Certified bond orders and charges of a seven-site cluster with 19 bonds in the Hubbard model

The seven sites have one orbital each, and the 19 bonds are 1–2–…–7, 1–3, 1–4, 1–5, 1–6, 1–7, 2–4, 2–5, 2–6, 2–7, 3–5, 4–6, 4–7 and 5–7. The Hamiltonian is H = −Σ tᵢⱼhᵢⱼ + U Σ nᵢ↑nᵢ↓, where hᵢⱼ = Σσ (c†ᵢσ cⱼσ + h.c.) hops along a bond. The hopping tᵢⱼ is −0.5 on 1–3, 2–3, 3–4 and 3–5, and −1 on the other bonds, with U = 2.

Consider the lowest state of this finite lattice model with four electrons and total spin S = Sᶻ = 0, or the equal mixture if there are several. We bound its expectation values of 11 local operators X, such as h₆₇, n₁, n₁↑n₁↓ and S₆·S₇. A bond's order is ⟨hᵢⱼ⟩/2.

Bounds are rounded outwards (lower ones down, upper ones up, after a tiny safety margin that can shift even round values). Ratios and percentages come from the printed numbers.

The one-electron levels are −1.283, −1 (four times), 0.152 and 5.131, so four free electrons leave an open shell, with two in the four orbitals at −1. A Lanczos vector of spin 0 over 441 determinants shows that the lowest singlet has ⟨H⟩ ≤ −4.4026, against −4.3186 for the best determinant found, a correlation energy of 0.0840. So that singlet's ⟨X⟩ lies between the least and greatest values over all moments that obey its ceiling on ⟨H⟩, make ⟨A†B⟩ a positive semidefinite matrix, and have ⟨A†Z⟩ = 0 for Z = Σnᵢ − 4 and the total Sᶻ and S⁺. They are also invariant under spin rotations and the 48 permutations of the sites that preserve H. A and B run over 1, cᵢσ, nᵢ, nᵢ↑nᵢ↓, cᵢ↑cᵢ↓ and the spins Sᵢ and the families below, together with adjoints, spin-rotated images and i ↔ j.

level | added | moments | ⟨H⟩ ≥ | room under the ceiling | room/correlation energy | seconds for all X
1 | nᵢ↓cᵢ↑ on the 7 sites | 52 | −4.4546 | 0.0520 | 62% | 1.1
2 | Sᶻᵢcⱼ↑ + S⁻ᵢcⱼ↓ on the 19 bonds | 111 | −4.4140 | 0.0114 | 14% | 2.2
3 | Sᶻᵢcₖ↑ + S⁻ᵢcₖ↓ on the 2 pairs i, k two bonds apart; c†ⱼ↓cᵢ↑cᵢ↓ on the 19 bonds | 202 | −4.4046 | 0.0020 | 2.4% | 4.7
4 | stationarity conditions, ⟨[H, A†B]⟩ = 0, true of any eigenstate, for A and B of the form cᵢ↑ or nᵢ↓cᵢ↑ | 207 | −4.4044 | 0.0018 | 2.1% | 4.7

Each end of each interval on ⟨X⟩ has its own verified certificate.

X | level 1 | level 2 | level 3 | level 4 | symmetry-averaged trial state
h₁₂ | [−0.22, 0.10] | [−0.150, −0.070] | [−0.1218, −0.0919] | [−0.1156, −0.0976] | −0.1070
h₁₃ | [−0.54, −0.29] | [−0.443, −0.329] | [−0.4065, −0.3588] | [−0.3967, −0.3731] | −0.3824
h₁₆ | [−0.558, −0.375] | [−0.492, −0.415] | [−0.4734, −0.4427] | [−0.4677, −0.4493] | −0.4585
h₆₇ | [−0.43, 0.97] | [0.38, 0.77] | [0.5560, 0.6893] | [0.5743, 0.6732] | 0.6306
h₆₇ − h₁₆ | [−0.04, 1.49] | [0.81, 1.25] | [1.0030, 1.1590] | [1.0260, 1.1395] | 1.0891
n₁ | [0.46, 0.77] | [0.639, 0.713] | [0.6681, 0.6922] | [0.6706, 0.6893] | 0.6811
n₃ | [0.16, 0.53] | [0.218, 0.386] | [0.256, 0.326] | [0.278, 0.310] | 0.290
n₁↑n₁↓ | [−0.001, 0.011] | [−0.001, 0.005] | [0.0002, 0.0021] | [0.0004, 0.0018] | 0.0010
n₃↑n₃↓ | [−0.001, 0.035] | [0.000, 0.020] | [0.0053, 0.0138] | [0.0066, 0.0102] | 0.0094
S₁·S₃ | [−0.33, 0.15] | [−0.035, −0.011] | [−0.0262, −0.0180] | [−0.0253, −0.0193] | −0.0216
S₆·S₇ | [−0.67, 0.67] | [−0.280, −0.121] | [−0.221, −0.165] | [−0.210, −0.168] | −0.192

Level 2 proves that ⟨h₆₇⟩ > ⟨h₁₆⟩. Subtracting level 4's intervals of h₆₇ and h₁₆ would give [1.0236, 1.1409], 1.03 times as wide as bounding the difference itself.

A worse trial state raises the ceiling. At level 3 the interval for h₁₆ then grows like this:

ceiling raised by | room | interval | width/√room
0 | 0.0020 | [−0.4734, −0.4427] | 0.69
0.002 | 0.0040 | [−0.4799, −0.4358] | 0.70
0.006 | 0.0080 | [−0.4888, −0.4257] | 0.71
0.03 | 0.0320 | [−0.5182, −0.3859] | 0.74

From the first row to the third, the width goes as the room to the power 0.52, near the ½ expected if the least energy at fixed ⟨X⟩ is quadratic in ⟨X⟩.